Ising ring of four spins with a uniform cavity mode

With Pauli matrices X, Y, Z, and no cut-off on the quanta, whose energy is the unit,
H = h + a†a + gV(a + a†), g = 0.3,
h = Z₁ + Z₂ + Z₃ + Z₄ − 0.25(Z₁Z₂ + Z₁Z₄ + Z₂Z₃ + Z₃Z₄),
V = X₁ + X₂ + X₃ + X₄.
Enclose the lowest energy E.

Bounds, which may include a small safety margin, are rounded outwards (lower ones down, upper ones up). Gaps come from the printed numbers.

h has the lowest level −5.000. With |A|² = A†A, dropping |a + gV|² leaves h − 0.09V² ≥ −5.403, where
V² = 4 + 2(X₁X₂ + X₁X₃ + X₁X₄ + X₂X₃ + X₂X₄ + X₃X₄).
The bound ignores the commutators
C = [h, V] = 2i(Y₁ + Y₂ + Y₃ + Y₄) − 0.5i(Y₁Z₂ + Z₁Y₂ + Y₁Z₄ + Z₁Y₄ + Y₂Z₃ + Z₂Y₃ + Y₃Z₄ + Z₃Y₄),
D = [V, C] = −4(Z₁ + Z₂ + Z₃ + Z₄) − 2(Y₁Y₂ − Z₁Z₂ + Y₁Y₄ − Z₁Z₄ + Y₂Y₃ − Z₂Z₃ + Y₃Y₄ − Z₃Z₄),
C†C = 18 − 4(Z₁ + Z₂ + Z₃ + Z₄) + 0.5(X₁X₂ + X₁X₄ + X₂X₃ + X₃X₄) + 8(Y₁Y₂ + Y₁Y₄ + Y₂Y₃ + Y₃Y₄) + 9(Y₁Y₃ + Y₂Y₄) + Z₁Z₃ + Z₂Z₄ − 2(Y₁Y₂Z₃ + Z₁Y₂Y₃ + Y₁Y₂Z₄ + Y₁Z₂Y₄ + Y₁Z₃Y₄ + Z₁Y₃Y₄ + Y₂Y₃Z₄ + Z₂Y₃Y₄) − 4(Y₁Z₂Y₃ + Z₁Y₂Y₄ + Y₁Y₃Z₄ + Y₂Z₃Y₄) + 0.5(Y₁Y₂Z₃Z₄ + Y₁Z₂Z₃Y₄ + Z₁Y₂Y₃Z₄ + Z₁Z₂Y₃Y₄) + Y₁Z₂Y₃Z₄ + Z₁Y₂Z₃Y₄.

Eigenstates have ⟨[H, Va]⟩ = ⟨(C − V)a − gV²⟩ = 0. Adding cg times this and its adjoint turns the square into |a + g(1 − c)V − gcC|², and leaves h − g²[(1 + c²)V² − c(1 − c)D + c²C†C]. Its lowest level, a lower bound on E for any c, is at least −5.237 at c = 0.1, −5.194 at 0.15, −5.179 at 0.2, −5.193 at 0.25 and −5.236 at 0.3 (near the best of eleven values tried, 10 ms in all). For c = 0.2 the operator is
h − 0.0936V² + 0.0144D − 0.0036C†C = −0.4392 + 0.9568(Z₁ + Z₂ + Z₃ + Z₄) − 0.189(X₁X₂ + X₁X₄ + X₂X₃ + X₃X₄) − 0.0576(Y₁Y₂ + Y₁Y₄ + Y₂Y₃ + Y₃Y₄) − 0.2212(Z₁Z₂ + Z₁Z₄ + Z₂Z₃ + Z₃Z₄) − 0.1872(X₁X₃ + X₂X₄) − 0.0324(Y₁Y₃ + Y₂Y₄) − 0.0036(Z₁Z₃ + Z₂Z₄) + 0.0072(Y₁Y₂Z₃ + Z₁Y₂Y₃ + Y₁Y₂Z₄ + Y₁Z₂Y₄ + Y₁Z₃Y₄ + Z₁Y₃Y₄ + Y₂Y₃Z₄ + Z₂Y₃Y₄) + 0.0144(Y₁Z₂Y₃ + Z₁Y₂Y₄ + Y₁Y₃Z₄ + Y₂Z₃Y₄) − 0.0018(Y₁Y₂Z₃Z₄ + Y₁Z₂Z₃Y₄ + Z₁Y₂Y₃Z₄ + Z₁Z₂Y₃Y₄) − 0.0036(Y₁Z₂Y₃Z₄ + Z₁Y₂Z₃Y₄).

The adiabatic bound works with the coordinate q = (a + a†)/2 instead. The zero-point energy of an oscillator of frequency κ gives a†a ≥ (1 − κ²)q² − (1 − κ)/2, and what is left can be minimized at each q. The lowest level of h + 0.6qV is concave in q, so it lies above its chords, and its slope is at most 2.4 in size. At q = 0, ±0.2, …, ±1.4 it is at least −5.001, −5.02, −5.077, −5.172, −5.303, −5.469, −5.668, −5.898. With κ = 0.6 the worst piece is −5.001 − 0.095q + 0.64q² − 0.2, at q ≈ 0.074, so E ≥ −5.205. A finer and wider grid gives −5.151 at κ = 0.7, and a coherent state at q = 0 gives E ≤ −4.999.

Ritz gives −5.090 with 1 quantum, −5.1026 with 2 and −5.105043 with 4. From below, E ≥ x if every 16×16 pivot Fₙ = h + n − x − (n + 1)g²VFₙ₊₁⁻¹V is positive, where a completed square shows Fₙ ≥ n/2 for large n. With that and Ritz at 18 quanta, E is in [−5.1050870, −5.1050869] (50 ms). Relative to the shift from h's level (≈ 0.105) the gaps are 284% (square), 70% (commutator) and 44% (adiabatic).

uncertified means | h | V² | D | C†C
lowest level at c = 0 | −4.95 | 5.01 | 24.37 | 29.69
at c = 0.2 | −4.97 | 4.73 | 24.32 | 31.26
Ritz state, with ⟨a†a⟩ ≈ 0.046 | −4.90 | 4.46 | 23.54 | 35.22

As g varies, with the lower bounds on the left:
g | square | commutator (c) | adiabatic (κ) | E | coherent state
0.075 | −5.023 | −5.010 (0.2) | −5.009 (0.985) | [−5.006, −5.005] | −4.999
0.15 | −5.093 | −5.041 (0.2) | −5.036 (0.93) | [−5.024, −5.023] | −4.999
0.225 | −5.216 | −5.095 (0.2) | −5.076 (0.85) | [−5.055, −5.054] | −4.999
0.3 | −5.403 | −5.179 (0.2) | −5.151 (0.7) | [−5.106, −5.105] | −4.999
0.45 | −6.068 | −5.515 (0.25) | −5.464 (0.2) | [−5.334, −5.333] | −5.027
0.6 | −7.448 | −6.836 (0.15) | −7.103 (0.05) | [−6.670, −6.669] | −6.614